A nuclear rotor with two frozen quasiparticles at spin 7: bounds from sums of squares

A rigid core with rotational constants a_k = 3, 1, 6 carries a fixed angular momentum j = (9/2, 0, 13/2). Its energy is Σ a_k (S_k − j_k)², less the constant 314.25. On the 15 states of S = 7, with [S_x, S_y] = iS_z,
H = 3 S_x² + S_y² + 6 S_z² − 27 S_x − 78 S_z.
Bound the lowest eigenvalue E.

Bounds are rounded outwards (lower ones down, upper ones up). Gaps come from the printed numbers, unless stated otherwise.

A coherent state along the unit vector n has ⟨S_x²⟩ = 45.5 n_x² + 3.5, so ⟨H⟩ = 136.5 n_x² + 45.5 n_y² + 273 n_z² − 189 n_x − 546 n_z + 35. At n = (0.52, 0, √0.7296), E ≤ −293.56. At the unrounded minimum the curvatures of ⟨H⟩/S are 26.16 and 62.61, so harmonic fluctuations would lower its −293.566 by (√62.61 − √26.16)²/4, to −295.523 (uncertified). With m the projection on the unrounded best n, the states m = 6 and 5 lie 44.4 and 94.4 above m = 7, and |⟨7|H|5⟩| ≈ 13.4. Mixing m ≥ 5 gives E ≤ −295.443, m ≥ 3 gives E ≤ −295.530 and m ≥ −1 gives E ≤ −295.534.

Berezin–Lieb. H is an integral over coherent-state projectors, which resolve the identity, of a function found by S_x → 8 n_x and S_x² → 8·8.5 n_x² − 4. So E is at least that function's minimum on the sphere. The function is 204 n_x² + 68 n_y² + 408 n_z² − 216 n_x − 624 n_z − 40. Adding −20.4 (n² − 1) and completing squares, E ≥ −40 + 20.4 − 108²/183.6 − 312²/387.6 ≥ −334.28.

Real squares. Adding 0.26 times the Casimir S_x² + S_y² + S_z² = 56 gives H + 14.56 = 3.26 S_x² + 1.26 S_y² + 6.26 S_z² − 27 S_x − 78 S_z. Completing each square, E ≥ −14.56 − 13.5²/3.26 − 39²/6.26 ≥ −313.44. Equality would need the sharp values S_x ≈ 4.14, S_y = 0 and S_z ≈ 6.23, against ΔS_x ΔS_y ≥ |⟨S_z⟩|/2 ≈ 3.115.

Complex squares are positive too, and bring in the commutators:
A = 3.46 S_x + 1.7 iS_y − 12.5, A†A = 11.9716 S_x² + 2.89 S_y² − 86.5 S_x − 5.882 S_z + 156.25,
B = 6.46 S_z − 2 iS_y − 38.15, B†B = 4 S_y² + 41.7316 S_z² − 12.92 S_x − 492.898 S_z + 1455.4225.
With 0.46 times the Casimir,
H + 25.76 = 3.46 S_x² + 1.46 S_y² + 6.46 S_z² − 27 S_x − 78 S_z = A†A/3.46 + B†B/6.46 + r S_y² − 12.5²/3.46 − 38.15²/6.46,
where r = 1.46 − 1.7²/3.46 − 2²/6.46 ≈ 0.0055 > 0. So E ≥ −25.76 − 12.5²/3.46 − 38.15²/6.46 ≥ −296.22.

Diagonalization gives E ≤ −295.53471, which is about 1.97 below the best coherent state's −293.566. Gaps are shares of that 1.97. The ground state's unrounded moments give ⟨A†A/3.46⟩ ≈ 0.29, ⟨B†B/6.46⟩ ≈ 0.36 and ⟨r S_y²⟩ ≈ 0.029. The best sums of squares of polynomials of degree d in the spin give these bounds, beside the (uncertified) moments of their dual solutions. Each row has its own certificate, which isn't printed, so d = 1 can beat the rounded squares above.
d | operators | E ≥ | gap | ⟨S_x²⟩ | ⟨S_y²⟩ | ⟨S_z²⟩ | ⟨S_x⟩ | ⟨S_z⟩ | time
1 | 4 | −296.18163 | 33% | 14.59 | 5.94 | 35.47 | 3.62 | 5.91 | 20 ms
2 | 9 | −295.53473 | 0.0010% | 14.96 | 5.19 | 35.85 | 3.63 | 5.93 | 50 ms
exact | – | −295.53472 | – | 14.96 | 5.19 | 35.85 | 3.63 | 5.93 | –

For other spins, with the linear terms multiplied by S/7, the energy, that scale and each method's gap are below. The row S = 7 uses the figures above, and the others unrounded ones.
S | E ≤ | scale | Berezin–Lieb | real squares | d = 1 | d = 2
7/2 | −69.99 | 0.782 | 2414% | 1095% | 73% | ≤0.01%
7 | −295.53 | 1.97 | 1967% | 909% | 33% | 0.0010%
14 | −1212.42 | 4.43 | 1773% | 826% | 16% | ≤0.01%
28 | −4909.14 | 9.43 | 1679% | 784% | 7.7% | ≤0.01%